Adsorbed layer on the checkerboard lattice, with V₁, V₂, V₃, V₄ and V₅

The infinite checkerboard lattice consists of the integer points (x, y) with x + y odd, with metric R² = x² + y². Only symmetries that also keep the grid of points with x and y both even count. Each site has an occupation n = 0 or 1, and H = Σ V nᵢnⱼ, counting each pair once, with couplings labelled by symmetry class. The particles model adatoms on the bridge sites of an fcc(100) face, ignoring any lower symmetry of the substrate.

class | R² | example | pairs per site
1 | 2 | (1,0) to (0,1) | 2
2 | 4 | (−1,0) to (1,0) | 1
3 | 8 | (−1,0) to (1,2) | 2
4 | 10 | (3,0) to (0,1) | 4
5 | 16 | (−3,0) to (1,0) | 1

Bound the least energy per site E₀ at each coverage θ from 0 to 1/2, for (V₁, V₂, V₃, V₄, V₅) = (5, 1, 3, 1, −1), (6, 3, 2, 1, 1), (10, −7, 3, −1, 2) and (5, 2, 1, 1, 2).

With spatial averages θ = ⟨n⟩ and P = ⟨nᵢnⱼ⟩, the energy per site is E = 2V₁P₁ + V₂P₂ + 2V₃P₃ + 4V₄P₄ + V₅P₅. An inequality that holds in every state of a small cluster can be averaged over all the cluster's symmetry images. That makes it a linear constraint on these moments in any configuration, periodic or not. Below, a, b, c, … are the values on a cluster's sites, in order, and brackets give the classes of their pairs. Coexisting domains of two structures attain the chord between their points (θ, E). Kanamori's method proves a chord to be E₀ by writing E minus the chord as a sum of nonnegative terms.

For (5, 1, 3, 1, −1), E = 10P₁ + P₂ + 6P₃ + 4P₄ − P₅. A search of periodic cells suggests these structures, with moments (θ, P₁, P₂, P₃, P₄, P₅):
I: the empty lattice; (0, 0, 0, 0, 0, 0); E = 0
II: particles only where y ≡ 1 mod 4 (4-site cell); (1/4, 0, 0, 0, 0, 1/4); E = −1/4
III: particles only where y ≡ 0 mod 3 (6-site cell); (1/3, 0, 1/6, 0, 1/6, 1/6); E = 2/3
IV: particles only where x ≡ 1 mod 2 (2-site cell); (1/2, 0, 1/2, 1/2, 0, 1/2); E = 3

On the triangle a (−3,0), b (1,0), c (0,1) [bc in class 1; ac in 4; ab in 5], the integer N = b+c−a has ⟨N⟩ = θ and ⟨N²⟩ = 3θ + 2P₁ − 2P₄ − 2P₅, so N(N−1) ≥ 0 gives L₁ = θ + P₁ − P₄ − P₅ ≥ 0.
Chord I–II is exact, as E + θ = L₁ + 9P₁ + P₂ + 6P₃ + 5P₄ ≥ 0.
On the 4-site cluster a (2,−1), b (−1,0), c (0,1), d (1,2) [bc, cd in 1; ac, bd in 3; ab, ad in 4], N = a+b+c+d has ⟨N⟩ = 4θ and ⟨N²⟩ = 4θ + 4P₁ + 4P₃ + 4P₄, so (N−1)(N−2) ≥ 0 gives L₂ = 1 − 4θ + 2P₁ + 2P₃ + 2P₄ ≥ 0.
On the square a (0,−1), b (−1,0), c (1,0), d (0,1) [ab, ac, bd, cd in 1; ad, bc in 2], N = a+b+c+d has ⟨N⟩ = 4θ and ⟨N²⟩ = 4θ + 8P₁ + 4P₂, so (N−1)(N−2) ≥ 0 gives L₃ = 1 − 4θ + 4P₁ + 2P₂ ≥ 0.
Chord II–III is exact, as E − (11θ − 3) = L₁ + (5/2)L₂ + (1/2)L₃ + 2P₁ + P₃ ≥ 0.
On (0,−1), (1,0), (2,1) [ab, bc in 1; ac in 3], (a+b+c−1)(a+b+c−2) ≥ 0 gives L₄ = 1 − 3θ + 2P₁ + P₃ ≥ 0.
Chord III–IV is exact, as E − (14θ − 4) = L₁ + (5/2)L₂ + (1/2)L₃ + L₄ ≥ 0.

So at chemical potential μ the ground state has θ = 1/4 for −1 < μ < 11 and θ = 1/3 for 11 < μ < 14. A linear program at fixed θ also bounds E₀, starting from the range that the one-site moment leaves each term alone (Fréchet's inequalities). The table gives its bound at the θ of II, III and IV as larger clusters are admitted, and the worst gap there, relative to the 2 by which IV beats a random arrangement with the same θ, which has E = 5.

θ | 1/4 | 1/3 | 1/2 | gap
each term alone (Fréchet) | −1/4 | −1/3 | −1/2 | 175%
plus L on ≤ 3 sites | −1/4 | −1/3 | 2 | 50%
plus L on ≤ 4 sites | −1/4 | 2/3 | 3 | 0

For (6, 3, 2, 1, 1), E = 12P₁ + 3P₂ + 4P₃ + 4P₄ + P₅. The candidates are:
I: θ = 0, E = 0
V: particles only where y ≡ 1 mod 6 (6-site cell); (1/6, 0, 0, 0, 0, 0); E = 0
II: θ = 1/4, E = 1/4
VI: particles only where y ≡ 0, 3, 5 mod 8 (8-site cell); (3/8, 0, 1/4, 1/8, 1/8, 1/8); E = 15/8
IV: θ = 1/2, E = 4

Chord I–V is exact, as E = 12P₁ + 3P₂ + 4P₃ + 4P₄ + P₅ ≥ 0.
On a (2,−1), b (−1,0), c (1,0), d (3,0), e (0,1), f (2,1), g (−1,2), k (1,2), l (0,3) [ac, ad, be, ce, cf, df, eg, ek, fk, gl, kl in 1; af, bc, cd, el, gk in 2; bg, ck, ef in a further class 2′, with R² = 4; ae, bk, cg, dk, fl in 3; ab, ak, bf, bl, cl, de, fg in 4; bd in 5; ag, dl in a further class 6, with R² = 18; al, dg in a further class 7, with R² = 20], N = a+2b+c+d+e+f−g+k+l has ⟨N⟩ = 8θ and ⟨N²⟩ = 12θ + 16P₁ + 8P₂ + 8P₃ + 16P₄ + 4P₅, so (N−1)(N−2) ≥ 0 gives L₅ = 1 − 6θ + 8P₁ + 4P₂ + 4P₃ + 8P₄ + 2P₅ ≥ 0.
Chord V–II is exact, as E − (3θ − 1/2) = (1/2)L₅ + 8P₁ + P₂ + 2P₃ ≥ 0.
On a (0,−1), b (−1,0), c (3,0), d (2,1), e (1,2) [ab, cd, de in 1; ad, be, ce in 3; ac, ae, bd in 4; bc in 5], N = a+b+c+d+e has ⟨N⟩ = 5θ and ⟨N²⟩ = 5θ + 6P₁ + 6P₃ + 6P₄ + 2P₅, so (N−1)(N−2) ≥ 0 gives L₆ = 1 − 5θ + 3P₁ + 3P₃ + 3P₄ + P₅ ≥ 0.
Chord II–VI is exact, as E − (13θ − 3) = (1/2)L₂ + (3/2)L₃ + L₆ + 2P₁ ≥ 0.
On the parallelogram a (0,−1), b (−1,0), c (3,0), d (2,1) [ab, cd in 1; ad in 3; ac, bd in 4; bc in 5], N = a+b+c+d has ⟨N⟩ = 4θ and ⟨N²⟩ = 4θ + 4P₁ + 2P₃ + 4P₄ + 2P₅, so (N−1)(N−2) ≥ 0 gives L₇ = 1 − 4θ + 2P₁ + P₃ + 2P₄ + P₅ ≥ 0.
Chord VI–IV is exact, as E − (17θ − 9/2) = L₂ + (3/2)L₃ + L₄ + L₇ ≥ 0.
So θ = 1/6 for 0 < μ < 3, θ = 1/4 for 3 < μ < 13 and θ = 3/8 for 13 < μ < 17. At θ = 1/2 the linear program's bound, with Fréchet's inequalities always kept, drops from 4 to 11/3 without L₂, 5/2 without L₃, 7/2 without L₄ and 7/2 without L₇. No other single L matters there.

For (10, −7, 3, −1, 2), E = 20P₁ − 7P₂ + 6P₃ − 4P₄ + 2P₅. The candidates are:
I: θ = 0, E = 0
VII: particles only at (0,−1), (3,0), (0,1), (1,4), with periods (4,4), (4,−4) (16-site 2√2×2√2 cell); (1/4, 0, 1/8, 0, 1/8, 0); E = −11/8
III: θ = 1/3, E = −3/2
VI: θ = 3/8, E = −5/4
IV: θ = 1/2, E = 1/2

On (−1,0), (1,0), (3,0) [ab, bc in 2; ac in 5], (a−b+c)(a−b+c−1) ≥ 0 gives L₈ = θ − 2P₂ + P₅ ≥ 0.
On (1,0), (3,0), (0,1) [ac in 1; ab in 2; bc in 4], (a−b+c)(a−b+c−1) ≥ 0 gives L₉ = θ + P₁ − P₂ − P₄ ≥ 0.
Chord I–VII is exact, as E + (11/2)θ = (3/2)L₈ + 4L₉ + 16P₁ + 6P₃ + (1/2)P₅ ≥ 0.
On (0,−1), (3,0), (1,2) [bc in 3; ab, ac in 4], (b+c−a)(b+c−a−1) ≥ 0 gives L₁₀ = θ + P₃ − 2P₄ ≥ 0.
On the square a (1,0), b (0,1), c (2,1), d (1,2) [ab, ac, bd, cd in 1; ad, bc in 2′], N = a+b+c+d has ⟨N⟩ = 4θ and ⟨N²⟩ = 4θ + 8P₁ + 4P₂′, so (N−1)(N−2) ≥ 0 gives 1 − 4θ + 4P₁ + 2P₂′ ≥ 0. On a (−1,0), b (1,0), c (3,0), d (1,2) [ab, bc in 2; bd in 2′; ad, cd in 3; ac in 5], N = a−b+c+d has ⟨N⟩ = 2θ and ⟨N²⟩ = 4θ − 4P₂ + 4P₃ + 2P₅ − 2P₂′, so N(N−1) ≥ 0 gives θ − 2P₂ + 2P₃ + P₅ − P₂′ ≥ 0. Adding these two with weights 1 and 2 cancels P₂′ and leaves L₁₁ = 1 − 2θ + 4P₁ − 4P₂ + 4P₃ + 2P₅ ≥ 0.
Chord VII–III is exact, as E − (−(3/2)θ − 1) = 3L₉ + (1/2)L₁₀ + L₁₁ + 13P₁ + (3/2)P₃ ≥ 0.
Chord III–VI is exact, as E − (6θ − 7/2) = (1/2)L₃ + 2L₄ + 4L₉ + L₁₁ + 6P₁ ≥ 0.
Chord VI–IV is exact, as E − (14θ − 13/2) = (1/2)L₃ + 6L₄ + 2L₈ + 4L₉ + 2P₁ ≥ 0.
So θ = 1/4 for −11/2 < μ < −3/2, θ = 1/3 for −3/2 < μ < 6 and θ = 3/8 for 6 < μ < 14. At θ = 1/2 the linear program's bound drops from 1/2 to 1/4 without L₃, −1/3 without L₄, 1/3 without L₈ and 0 without L₉. No other single L matters there.

For (5, 2, 1, 1, 2), E = 10P₁ + 2P₂ + 2P₃ + 4P₄ + 2P₅. The candidates are:
I: θ = 0, E = 0
V: θ = 1/6, E = 0
VIII: particles only at (0,1), (2,1), (4,1), (−1,4), with periods (6,0), (0,6) (18-site 3×3 cell); (2/9, 0, 0, 0, 1/18, 0); E = 2/9
IX: particles only where 4x + 3y ≡ 0, 3, 5, 11, 13, 19, 21 mod 24 (24-site cell); (7/24, 0, 1/8, 1/8, 1/24, 0); E = 2/3
X: particles only where 4x − y ≡ 0, 1, 7, 8, 9, 15, 17, 23, 25, 31 mod 32 (32-site cell); (5/16, 0, 5/32, 1/8, 1/16, 0); E = 13/16
XI: particles only where y ≡ 1, 3 mod 6 (6-site cell); (1/3, 0, 1/6, 1/6, 0, 1/6); E = 1
IV: θ = 1/2, E = 3

Chord I–V is exact, as E = 10P₁ + 2P₂ + 2P₃ + 4P₄ + 2P₅ ≥ 0.
On a (0,−1), b (−1,0), c (1,0), d (3,0), e (2,1), f (−1,2), g (1,2), k (3,2), l (0,3), add these lines, whose means follow the arrows:
  −(b + f) − 2(a + c + e + g + l) → −12θ
  2(ac + ce + eg + gl) + ab + de + ek + fl → 12P₁
  2(cd + gk) + bc + fg → 6P₂
  2(ae + el) + bg + cf → 6P₃
  2(ad + ag + cl + kl) + af + be + bl + ef → 12P₄
  2al + bd + fk → 4P₅
  2cg − 2dk → 0, in class 2′
Over 2⁹ states the least sum is −2, so L₁₂ = 1 − 6θ + 6P₁ + 3P₂ + 3P₃ + 6P₄ + 2P₅ ≥ 0.
Chord V–VIII is exact, as E − (4θ − 2/3) = (2/3)L₁₂ + 6P₁ + (2/3)P₅ ≥ 0.
On a (0,−1), b (−1,0), c (1,0), d (3,0), e (2,1) [ab, ac, ce, de in 1; bc, cd in 2; ae in 3; ad, be in 4; bd in 5], N = a+b+c+d+e has ⟨N⟩ = 5θ and ⟨N²⟩ = 5θ + 8P₁ + 4P₂ + 2P₃ + 4P₄ + 2P₅, so (N−1)(N−2) ≥ 0 gives L₁₃ = 1 − 5θ + 4P₁ + 2P₂ + P₃ + 2P₄ + P₅ ≥ 0.
On a (0,−1), b (2,−1), c (−1,0), d (1,0), e (3,0), f (0,1), g (−1,2), k (0,3), add:
  −(a + c + d + e + f + k) → −6θ
  ac + ad + bd + be + cf + df + fg + gk → 8P₁
  af + cd + de + fk → 4P₂
  ae + ag + bc + ck + dk + ef → 6P₄
  ak + ce → 2P₅
  ek − bg → 0, in class 6
Over 2⁸ states the least sum is −1, so L₁₄ = 1 − 6θ + 8P₁ + 4P₂ + 6P₄ + 2P₅ ≥ 0.
On a (0,−1), b (2,−1), c (−1,0), d (1,0), e (3,0), f (0,1), g (2,1), k (−1,2), l (1,2), m (0,3), add:
  −(b + k) − 3(d + f + g + l) − 4(e + m) − 5(a + c) → −32θ
  4ac + 3(ad + cf + eg + lm) + 2(bd + be + df + fk + gl + km) + dg + fl → 30P₁
  2(af + cd + de + fm) → 8P₂
  3(ag + cl) + 2(el + gm) + bf + dk → 12P₃
  3(ae + ak + bc + cm) + 2(al + cg) + bl + dm + ef + gk → 20P₄
  4(am + ce) → 8P₅
  2em − 2bk → 0, in class 6
Over 2¹⁰ states the least sum is −6, so L₁₅ = 3 − 16θ + 15P₁ + 4P₂ + 6P₃ + 10P₄ + 4P₅ ≥ 0.
Chord VIII–IX is exact, as E − ((32/5)θ − 6/5) = (1/5)L₁₃ + (1/10)L₁₄ + (3/10)L₁₅ + (39/10)P₁ + (2/5)P₅ ≥ 0.
On a (0,−1), b (−3,0), c (1,0), d (−3,2), e (1,2), f (0,3), add:
  −(a + c + e + f) → −4θ
  ac + ef → 2P₁
  ab + ae + cf + df → 4P₄
  af + bc + de → 3P₅
  ce − bd → 0, in class 2′
Over 2⁶ states the least sum is −1, so L₁₆ = 1 − 4θ + 2P₁ + 4P₄ + 3P₅ ≥ 0.
Chord IX–X is exact, as E − (7θ − 11/8) = (1/2)L₁₃ + (1/4)L₁₅ + (1/8)L₁₆ + 4P₁ + (1/8)P₅ ≥ 0.
Chord X–XI is exact, as E − (9θ − 2) = L₇ + L₁₃ + 4P₁ ≥ 0.
Chord XI–IV is exact, as E − (12θ − 3) = L₃ + 2L₇ + 2P₁ ≥ 0.
So θ = 1/6 for 0 < μ < 4, θ = 2/9 for 4 < μ < 32/5, θ = 7/24 for 32/5 < μ < 7, θ = 5/16 for 7 < μ < 9 and θ = 1/3 for 9 < μ < 12. At θ = 1/2 the linear program's bound drops from 3 to 5/2 without L₃ and 14/5 without L₇. No other single L matters there.

The searches whose results were kept took 1 s.